The spin of six strongly repelling electrons on a seven-site cluster with 12 bonds

The seven sites have one orbital each, and the 12 bonds are 1–2–…–7, 1–5, 1–7, 2–5, 2–7, 3–6 and 4–7. The Hamiltonian is H = −t Σ hᵢⱼ + U Σ nᵢ↑nᵢ↓, where hᵢⱼ = Σσ (c†ᵢσ cⱼσ + h.c.) hops along a bond. Here t = −1, so energies are in units of |t|.

This finite Hubbard model holds six electrons, and E(S) is its lowest energy with total spin S. Which spin does the ground state have at large U, and from which U on can that be proved?

Each U that suffices for the proof is rounded up, as are bounds marked ≤, and any U up to which a trial state wins is rounded down. Ratios and percentages come from the printed numbers.

The one-electron levels are −3.06978, −1.28782, 0 (three times), 0.87045 and 3.48715. The fully polarized state fills the lowest six, for an energy of −3.4872 at any U. There is one hole, and the product of the matrix elements −t is positive around every loop, so Nagaoka's theorem puts that state among the lowest at U = ∞. Let T be the hopping, P project on states with no doubly occupied site, and Q = 1 − P. At U = ∞ only PTP is left.

S | multiplets in P | in Q | lowest of T | lowest of PTP
0 | 35 | 455 | −8.7152 | −2.8797
1 | 63 | 525 | −8.7152 | −3.0783
2 | 35 | 105 | −7.4274 | −3.2967
3 | 7 | 0 | −3.4872 | −3.4872

The septet wins at U = ∞, and since that state feels no repulsion, its energy E* ≈ −3.4872 is an upper bound at every U. For another spin, let γ be the height of PTP above E*, and κ the depth of T below E*, so that Q(H − E*)Q ≥ U − κ. With B = QTP, the Schur complement shows that this spin lies above E* once U > κ + ‖B(PTP − E*)⁻¹B†‖, and more crudely once U > κ + ‖B‖²/γ. For S = 2 the crude value is about 3.9402 + 15.90/0.1905. Keeping all of QHQ gives the exact U at which the spin passes E*. Each value is rounded up and verified (0.4 s in all), and covers every larger U.

S | κ | γ | ‖B‖² | U that suffices: crude | with the resolvent | with all of QHQ
0 | 5.2280 | 0.6075 | 26.88 | 49.5 | 27.9 | 21.6
1 | 5.2280 | 0.4089 | 23.31 | 62.3 | 30.9 | 24.9
2 | 3.9402 | 0.1905 | 15.90 | 87.5 | 31.7 | 27.1

So the ground state is a septet for every U ≥ 27.1. The crude test asks for 3.2 times that, and the resolvent for 1.17 times. Trial states show where full polarization fails. Moving the top electron to the lowest orbital with its spin reversed gains 3.9402, and costs U times the double occupancy Σ⟨nᵢ↑⟩⟨nᵢ↓⟩ = 0.543×0.028 + 0.732×0.123 + 0.605×0.143 + 2×0.749×0.165 + 2×0.811×0.188 ≈ 0.744. A Gutzwiller factor g on the doubly occupied amplitudes trades one for the other.

g | ⟨T⟩ − E* ≤ | double occupancy ≤ | beats E* for U <
1 | −3.9402 | 0.74373 | 5.29
0.7 | −3.7528 | 0.58713 | 6.39
0.5 | −3.2094 | 0.42047 | 7.63
0.3 | −1.9806 | 0.20710 | 9.56
0.2 | −1.0480 | 0.10401 | 10.07
0.1 | 0.0299 | 0.02821 | never

The best state with one reversed spin beats E* up to U = 27. The threshold for full polarization therefore lies between 27 and 27.1. The table's best Gutzwiller state gets to 37% of the latter. Uncertified values of E(S) − E*, for the spins that depend on U, are:

U | S = 0 | S = 1 | S = 2
1 | −4.258 | −4.236 | −3.232
2 | −3.481 | −3.415 | −2.606
5 | −1.962 | −1.814 | −1.316
10 | −0.804 | −0.720 | −0.502
20 | −0.053 | −0.111 | −0.093
50 | 0.362 | 0.217 | 0.092
100 | 0.487 | 0.318 | 0.141

Other electron numbers N < 7 go the same way.

N | E* | other S | κ | γ | ‖B‖² | U with the resolvent | with all of QHQ
2 | −5.0871 (S = 0) | 1 | −0.7295 | 0.7295 | 0.00 | 0 | 0
3 | −5.9282 (S = 1/2) | 3/2 | −1.5706 | 1.5706 | 0.00 | 0 | 0
4 | −5.3636 (S = 1) | 0 | 3.3516 | 0.0377 | 21.18 | 272 | 266
4 | the same | 2 | −1.0060 | 1.0060 | 0.00 | 0 | 0
5 | −4.7546 (S = 1/2) | 3/2 | 2.6728 | 0.1449 | 18.16 | 47 | 42.5
5 | the same | 5/2 | −0.3970 | 0.3970 | 0.00 | 0 | 0